The low levels of Li₂H₁₄¹⁹⁺ as an eclipsed heptagonal dumbbell

Nucleus 1 (charge 3) is at (0,0,0.24); nucleus 2 (charge 3) is at (0,0,−0.24); nuclei 3–9 (charge 1) are at height z = 0.48, 0.69 from the z axis, at azimuths 0°, 360/7°, …, 2160/7°; nuclei 10–16 (charge 1) are at height z = −0.48, 0.69 from the z axis, at azimuths 0°, 360/7°, …, 2160/7°. They are held fixed. An electron in ℝ³, at distances r₁, …, r₁₆ from them, has H = −½Δ − 3/r₁ − 3/r₂ − 1/r₃ − … − 1/r₁₆ in atomic units. Which levels lie below −13.005, and in what order?

Bounds are rounded outwards (lower ones down, upper ones up). Gaps come from the printed bounds.

The point group D₇h makes the sites within {1,2} and {3–16} equivalent. Its 10 symmetry sectors are named here by a function that belongs to each, about the centroid, (s) being the invariant one and φ the azimuth; (x,y), (xy), (xz), (xyz), (cos 3φ) and (z cos 3φ) are 2-fold. The second level of (s) is called 2(s). One s orbital on each of the 16 sites spans 2×(s), (x,y), 2×(z), (xy), (xz), (xyz), (cos 3φ) and (z cos 3φ), and the 48 p orbitals span 3×(s), 4×(x,y), 3×(z), 3×(xy), 4×(xz), 3×(xyz), 3×(cos 3φ), 3×(z cos 3φ), (sin 7φ) and (z sin 7φ).

The table gives the distances Rᵢⱼ and, from their unrounded values, the potential of the other charges Zⱼ and ⟨H⟩ (rounded up) in each nucleus's own 1s orbital.
site | to 1,2 | to 3–16 | Σ Zⱼ/Rᵢⱼ | 1s energy
1 | 0.48 | 0.731 (×7), 0.997 (×7) | 22.9 | −26.0
3 | 0.731, 0.997 | 0.599 (×2), 0.96, 1.08 (×2), 1.13 (×2), 1.35 (×2), 1.44 (×2), 1.65 (×2) | 19.2 | −13.9

By Birman–Schwinger, the levels below −(5.1)²/2 are as many as the eigenvalues above 5.1 of Σ ZᵢPᵢₙ/n, where Zᵢ is site i's charge and Pᵢₙ projects on its shell n of Sturmians (hydrogen orbitals with exponent 5.1) in the inner product of −½Δ + 13.005. Past shell N, replacing 1/n by 0 can only lower that count, and by 1/(N+1) only raise it. The larger count is finite once 20/(N+1) < 5.1, from N = 3 on. Interval arithmetic gives these numbers of levels in each sector, and of states in all:
N | (s) | (x,y) | (z) | (xy) | (xz) | others | states | time
2 | ≥1 | ≥0 | ≥0 | ≥0 | ≥0 | ≥0 | ≥1 | 20 ms
3 | 1–10 | 0–8 | 1–9 | 0–6 | 0–6 | 0–15 | 2–89 | 80 ms
4 | 1–3 | 1–2 | 1–2 | 0–1 | 0–1 | 0–1 | 4–15 | 0.1 s
6 | 3 | 1 | 1–2 | 1 | 1 | 0 | 10–11 | 0.2 s
8 | 3 | 1 | 2 | 1 | 1 | 0 | 11 | 0.6 s
So exactly 11 states, not counting spin, lie below −13.005.

Moving the exponent from 5.1 until a count changes encloses each level E.
level | N=4 (0.3 s) | N=8 (0.9 s) | N=13 (9.4 s) | functions | last gap/(−E)
1(s) | [−28.9, −24.4] | [−28.11, −27.90] | [−28.048, −27.997] | 567 | 0.2%
2(s) | [−18.8, −12.4] | [−17.44, −17.23] | [−17.388, −17.348] | 567 | 0.2%
3(s) | [−15.8, −9.7] | [−14.650, −14.573] | [−14.6386, −14.6322] | 567 | 0.04%
1(x,y) | [−20.2, −15.8] | [−19.707, −19.670] | [−19.6990, −19.6933] | 940 | 0.03%
1(z) | [−23.2, −16.9] | [−21.75, −21.52] | [−21.684, −21.634] | 567 | 0.2%
2(z) | [−16.8, −7.9] | [−13.94, −13.41] | [−13.817, −13.739] | 567 | 0.6%
1(xy) | [−15.9, −10.0] | [−14.873, −14.795] | [−14.8613, −14.8542] | 932 | 0.05%
1(xz) | [−16.9, −10.7] | [−15.797, −15.709] | [−15.782, −15.770] | 940 | 0.08%
Of 24 pairs of levels in different sectors, these columns order 7, 24 and 24. N = 13 proves 1(s) < 1(z) < 1(x,y) < 2(s) < 1(xz) < 1(xy) < 3(s) < 2(z).

The first excitation, to 1(z), costs between 6.31 and 6.42.

With all lengths times 2, N = 13 gives 1(s) in [−16.74, −16.57], 1(z) in [−14.70, −14.45], 1(x,y) in [−11.8250, −11.8162], 2(s) in [−11.007, −10.946], 1(xz) in [−10.287, −10.270], 1(xy) in [−9.6988, −9.6890], 3(s) in [−10.119, −10.069] and 2(z) in [−10.15, −10.01]. So on the way 1(xy) crosses 3(s) and 1(xy) crosses 2(z).